CH₃ torsion in diazoethane: the A–E splitting

The CH₃ group of diazoethane (SMILES CC=[N+]=[N-]) turns about its C–C bond. In cm⁻¹, on 2π-periodic functions,

H = −6.28 d²/dφ² + V, V = 51(1 − cos 3φ)/2 − 15(1 − cos 6φ)/2.

V was fitted to MP2/def2-TZVPP energies along a relaxed scan, and F = 6.28 comes from the reduced moment of inertia; the rounded numbers define H.

H mixes the waves exp(imφ) only within a class of m modulo 3. Let E_A and E_E be the lowest levels for m ≡ 0 and m ≡ 1, and bound δ = E_E − E_A. All claims are about this model, not about experiment.

Bounds, including derived ones and any figure marked "at least", are rounded outwards (lower ones down, upper ones up). Widths and ratios come from the printed numbers.

With c = cos 3φ, V = 10.5 − 25.5c + 15c² ≥ −0.4. The positive function exp(bc) has local energy Hψ/ψ = V + 56.52(bc − b²(1 − c²)). At b = 0.22 that is 7.764432 − 13.0656c + 17.73557c², least at c = 0.368, so by Barta's inequality both levels are at least 5.35.

In plane waves the diagonal is 6.28m² + 18, and m is coupled to m ± 3 by −12.75 and to m ± 6 by 3.75. For E_E keep the 3 waves m = −2, 1, 4, whose diagonal entries are 43.12, 24.28, 118.48. The lowest eigenvector of this block is about (0.424, 0.900, 0.097), and gives E_E ≤ 16.8988.

Since V ≥ −0.4 and E_E ≤ 16.9, on the omitted waves H − E_E is at least the diagonal matrix 6.28m² − 17.3, which is 139.7 at m = −5, 290.42 at m = 7, 384.62 at m = −8 and 610.7 at m = 10, and larger beyond. Eliminating them (a Schur complement) therefore takes at most Σₘ H_am H_mb/(6.28m² − 17.3) from the block, as a matrix in a and b. The corners lose 12.75²/139.7 + 3.75²/384.62 = 1.2002 at m = −2 and 12.75²/290.42 + 3.75²/610.7 = 0.58278 at m = 4; the off-diagonal entries beside them lose −0.342 and −0.165, and the diagonal loses 0.149 at m = 1. With 16.8454 subtracted from its diagonal, the lowered block has the positive pivots 25.07, 1.146, 0.0044. So E_E ≥ 16.8454.

Keeping more waves of least |m| in each class gives:

waves | E_A | E_E | δ | width/final δ | time
1 | [9.3, 18.0] | [−366, 25] | [−384, 16] | 100 | 2 ms
3 | [13.0014, 13.0175] | [16.8454, 16.8988] | [3.827, 3.898] | 0.018 | 6 ms
5 | [13.0021, 13.0046] | [16.8513, 16.8571] | [3.8467, 3.8550] | 0.0022 | 20 ms
7 | [13.002234, 13.002235] | [16.851560, 16.851574] | [3.849325, 3.849340] | 3.9×10⁻⁶ | 30 ms

Barta's bound misses E_A by 7.7, or 2.0 times δ, and the Schur bound overtakes it with 1 wave. The two levels' brackets separate with 3 waves. For diazoethane the splitting is 115.39 to 115.41 GHz, 0.613 of the free rotor's value 6.28 cm⁻¹.

Changing one thing at a time:

change | waves | E_A | δ | lower end/3.849325
CD₃ (F = 3.58) | 7 | [10.510, 10.511] | [1.243, 1.244] | 0.323
CT₃ (F = 2.66) | 9 | [9.0929, 9.0930] | [0.5926, 0.5927] | 0.154
cos 6φ term dropped | 7 | [20.181, 20.182] | [3.68017, 3.68018] | 0.956
coefficient 51 lowered to 43 | 7 | [10.349, 10.350] | [4.331, 4.332] | 1.13
coefficient 51 raised to 59 | 7 | [15.480, 15.481] | [3.399, 3.400] | 0.883

Second-order perturbation theory in the coupling 12.75 gives 6.28 − (12.75²/6.28)(1/3 + 1/15 − 2/9) = 1.68 without the term in cos 6φ, which is too low by at least 2.0.

Gaps and ratios use the printed bounds unless stated. Intermediate decimals and uncertified values are each rounded from full precision. The final splitting is the row with 7 waves.